Ground-state bootstrap of three coupled Kerr oscillators

Bosonic modes a, b and c have, with no cut-off on the number of quanta,
  H = a†²a² − 2a†a + b†²b² − 2b†b + c†²c² − 2c†c + 0.5(a†b†a + a†ab) + 0.5(a†c†a + a†ac).
Bound its lowest eigenvalue E₀ on both sides.

Bounds, including derived ones, are rounded outwards (lower ones down, upper ones up). Widths, growth factors and percentages come from the printed numbers.

H conserves a†a. Means are taken in a ground state, averaged over all phase rotations that fix H, (b, c) → (c, b) and complex conjugation, so they are real. The equations of motion are
  [a, H] = 2a†a² + 0.5b†a + 0.5ab + 0.5c†a + 0.5ac − 2a
  [b, H] = 2b†b² + 0.5a†a − 2b
  [c, H] = 2c†c² + 0.5a†a − 2c
Stationarity, ⟨[O, H]⟩ = 0, gives
  O = b: 2⟨b†b²⟩ + 0.5⟨a†a⟩ − 2⟨b⟩ = 0
  O = b²: 4⟨b†b³⟩ + ⟨a†ab⟩ − 2⟨b²⟩ = 0
  O = a†ab: 2⟨a†b†ab²⟩ + 0.5⟨a†²a²⟩ − 2⟨a†ab⟩ + 0.5⟨a†a⟩ = 0
  O = a†ac: 2⟨a†c†ac²⟩ + 0.5⟨a†²a²⟩ − 2⟨a†ac⟩ + 0.5⟨a†a⟩ = 0
No operator lowers the ground energy, so ⟨O†[H, O]⟩ ≥ 0:
  O = a: −2⟨a†²a²⟩ − ⟨a†ab⟩ − ⟨a†ac⟩ + 2⟨a†a⟩ ≥ 0
  O = a†: 2⟨a†²a²⟩ + ⟨a†ab⟩ + ⟨a†ac⟩ + 2⟨a†a⟩ + ⟨b⟩ + ⟨c⟩ − 2 ≥ 0
  O = b: −2⟨b†²b²⟩ − 0.5⟨a†ab⟩ + 2⟨b†b⟩ ≥ 0
  O = b†: 2⟨b†²b²⟩ + 0.5⟨a†ab⟩ + 2⟨b†b⟩ − 2 ≥ 0
  O = a†b: 2⟨a†²b†a²b⟩ − 2⟨a†b†²ab²⟩ − 0.5⟨a†²a²b⟩ + ⟨a†b†ab²⟩ + ⟨a†b†abc⟩ + 4⟨a†b†ab⟩ − 2⟨b†²b²⟩ − ⟨a†ab⟩ + ⟨b†b²⟩ + ⟨b†bc⟩ ≥ 0

With squares only, the optimum has ⟨(a†a − 2)(a†a − 3)⟩ = −0.15, which no whole number of quanta allows. Imposing the sign of such products, near the mean numbers that diagonalization gives for the Kerr modes and their total, closes 32% of its distance from the best upper bound found below.

By themselves, squares O†O with O above degree 2 add nothing, since their leading terms can't cancel. They count in the rows that impose both ⟨O†O⟩ ≥ 0 and ⟨O†[H, O]⟩ ≥ 0, which do not use the products. The table has the least and greatest ⟨H⟩ that the constraints allow, for all O up to a degree, from exactly checked semidefinite duals. The width between them is relative to 4.00, the best upper bound's gain over the best coherent state, whose energy is about −6.453.

constraints | free moments | lower | upper | width | seconds
squares only | 28 | −10.562 | none | — | 0.09
squares and such products | 28 | −10.529 | none | — | 0.2
both, degree 2 | 47 | −10.562 | −1.91 | 2.2 | 0.2
both, degree 3 | 128 | −10.516 | −8.59 | 0.48 | 2
both, degree 4 | 268 | −10.45760 | −10.23 | 0.057 | 36

A trial state with 18 oscillator states a mode gives E₀ ≤ −10.45746. With constraints left out at degree 3, each bound's distance from the opposite end of the best interval, [−10.45760, −10.45746], grows by the factor in brackets:

restriction | lower | upper
O above degree 2 only annihilates | −10.557 (×1.7) | −1.96 (×4.6)
O above degree 2 has at most one creation operator | −10.528 (×1.2) | −2.17 (×4.4)
no O above degree 2 mixes modes | −10.517 (×1.0) | −6.34 (×2.2)
⟨O†[H, O]⟩ ≥ 0 only to degree 2, stationarity kept | −10.521 (×1.1) | −2.18 (×4.4)
⟨O†O⟩ only to degree 2 | −10.56 (×1.8) | −6.45 (×2.1)

With ⟨H⟩ at most the trial state's energy, the constraints bound other means, beside uncertified values.

mean of | certified at degree 3 | an optimum with squares only
a†a | [2.49, 3.01] | 2.73
b†b | [1.842, 1.916] | 1.88
a†²a² | [3.7, 6.1] | 4.78
a†b†ab | [4.6, 5.8] | 5.15

The best coherent state, rounded to a = 1.5, b = −1.2 and c = −1.2, gives E₀ ≤ −6.450. On the Fock states |3, 1, 2⟩, |3, 2, 1⟩, |3, 2, 2⟩, |3, 2, 3⟩, |3, 3, 2⟩,
  H = [−4, 0, 1.5√2, 0, 0; 0, −4, 1.5√2, 0, 0; 1.5√2, 1.5√2, −4, 1.5√3, 1.5√3; 0, 0, 1.5√3, −2, 0; 0, 0, 1.5√3, 0, −2],
and the vector (−0.5, −0.5, 1, −0.41, −0.41) gives E₀ ≤ −8.2. The ratio ⟨a†²a²⟩/⟨a†a⟩² is in [0.40, 0.99], so the number distribution is narrower than Poisson's.